When do the charges 1 and −3 bind the state (0,2,0)?

An electron in ℝ³ has H = −½Δ − 1/r_A + 3/r_B in atomic units, with A and B fixed R apart. In ξ = (r_A+r_B)/R and η = (r_B−r_A)/R, that state has axial angular momentum m = 0, no node in ξ and 2 nodes in η. We enclose the critical distance R* beyond which its energy E is negative.

Bounds are rounded outwards (lower ones down, upper ones up). Gaps and percentages come from the printed bounds, and the last table's shares are rounded down.

Far apart it is A's n = 3 parabolic state with n₁ = 0 and n₂ = 2, and E ≈ −1/18 + 3/R + 27/R², whose first two terms cancel at R = 54. By scaling, a level once bound stays so as R grows. At zero energy, 2r_Ar_B·H splits into X = −∂(ξ²−1)∂ + 2Rξ and Y = −∂(1−η²)∂ − 4Rη. The state is bound exactly when X's lowest eigenvalue α and Y's third β have α + β < 0.
Put κ² = 4R and x = κ(ξ−1). Expand in Laguerre functions, f = e^(−x/2) Σ cₖLₖ(x). X is the diagonal κ(2k+1) + κ²/2 + ¼, plus D†D with D = x d/dx + ½. D†D is a sum of squares, Σ ¼[k·cₖ₋₁ − (k+1)cₖ₊₁]². On series Σ (2l+1)uₗPₗ(η) of Legendre polynomials, Y has the form Σ [(2l+1)(l²+l−4R)uₗ² + 4R(l+1)(uₗ−uₗ₊₁)²]. Dropping squares lowers every eigenvalue, setting coefficients to zero raises it, and the negative pivots of Gaussian elimination count a form's negative eigenvalues. Forms are shown rounded, but their pivots come from the exact ones.

Take κ = 15.5, so R = 60.0625, and drop the squares that reach k ≥ 2 or l ≥ 13. X − 135.5 leaves a tail ≥ 62.3 and
0.375c₀² + 31.38c₁² + 0.25c₁²,
with the pivots 0.375 (c₀), 31.6 (c₁), so α ≥ 135.5. Y + 135.5 leaves a tail ≥ 77.2 and this matrix:
l | diagonal | to l+1 | pivot
0 | 135.5 | −240.3 | 136
1 | 412.5 | −480.5 | −13.5
2 | 707.5 | −720.8 | 17837
3 | 1033 | −961 | 1003
4 | 1400 | −1201 | 479
5 | 1821 | −1442 | −1191
6 | 2308 | −1682 | 4051
7 | 2873 | −1922 | 2174
8 | 3528 | −2162 | 1829
9 | 4285 | −2403 | 1728
10 | 5156 | −2643 | 1815
11 | 6153 | −2883 | 2304
12 | 4164 | – | 557
With 2 negative pivots, β ≥ −135.5, so R* ≥ 60.0625.

Take κ = 16, so R = 64, and zero the coefficients with k ≥ 2 or l ≥ 13. X − 145 leaves the form
−0.75c₀² + 31.25c₁² + 0.25c₁² + 0.25c₀² + 0.25(2c₁)²,
with the pivots −0.500 (c₀), 32.5 (c₁), so α < 145. Y + 145 leaves this matrix:
l | diagonal | to l+1 | pivot
0 | 145 | −256 | 145
1 | 441 | −512 | −11.0
2 | 755 | −768 | 24646
3 | 1099 | −1024 | 1075
4 | 1485 | −1280 | 510
5 | 1925 | −1536 | −1290
6 | 2431 | −1792 | 4260
7 | 3015 | −2048 | 2261
8 | 3689 | −2304 | 1834
9 | 4465 | −2560 | 1571
10 | 5355 | −2816 | 1183
11 | 6371 | −3072 | −334
12 | 7525 | – | 35776
With 3 negative pivots, β < −145, so R* < 64.

With R tuned, longer cuts close in on R*:
Laguerre terms | Legendre terms | R* ≥ | R* < | gap/R* | time
2 | 4 | 19.5 | none | – | 7 ms
2 | 7 | 33.9 | none | – | 8 ms
2 | 10 | 53.2 | 76.1 | 37% | 10 ms
2 | 13 | 60.9 | 62.4 | 2.4% | 10 ms
3 | 16 | 61.9880 | 61.9935 | 0.0089% | 10 ms
3 | 19 | 61.99210 | 61.99225 | 0.00024% | 10 ms
4 | 19 | 61.99210 | 61.99225 | 0.00024% | 10 ms
6 | 19 | 61.9922409 | 61.9922450 | 6.6×10⁻⁶% | 20 ms
The estimate 54 was 13% too small.

Past 62.0, separation at E < 0 encloses the energy:
R | E | share of −1/18, at least | large-R series
68 | [−0.00542, −0.00541] | 9.7% | −0.00560
81 | [−0.0143, −0.0142] | 25% | −0.0144
99 | [−0.0224, −0.0223] | 40% | −0.0225
120 | [−0.0286, −0.0285] | 51% | −0.0287
190 | [−0.0390, −0.0389] | 70% | −0.0390
310 | [−0.0456, −0.0455] | 81% | −0.0456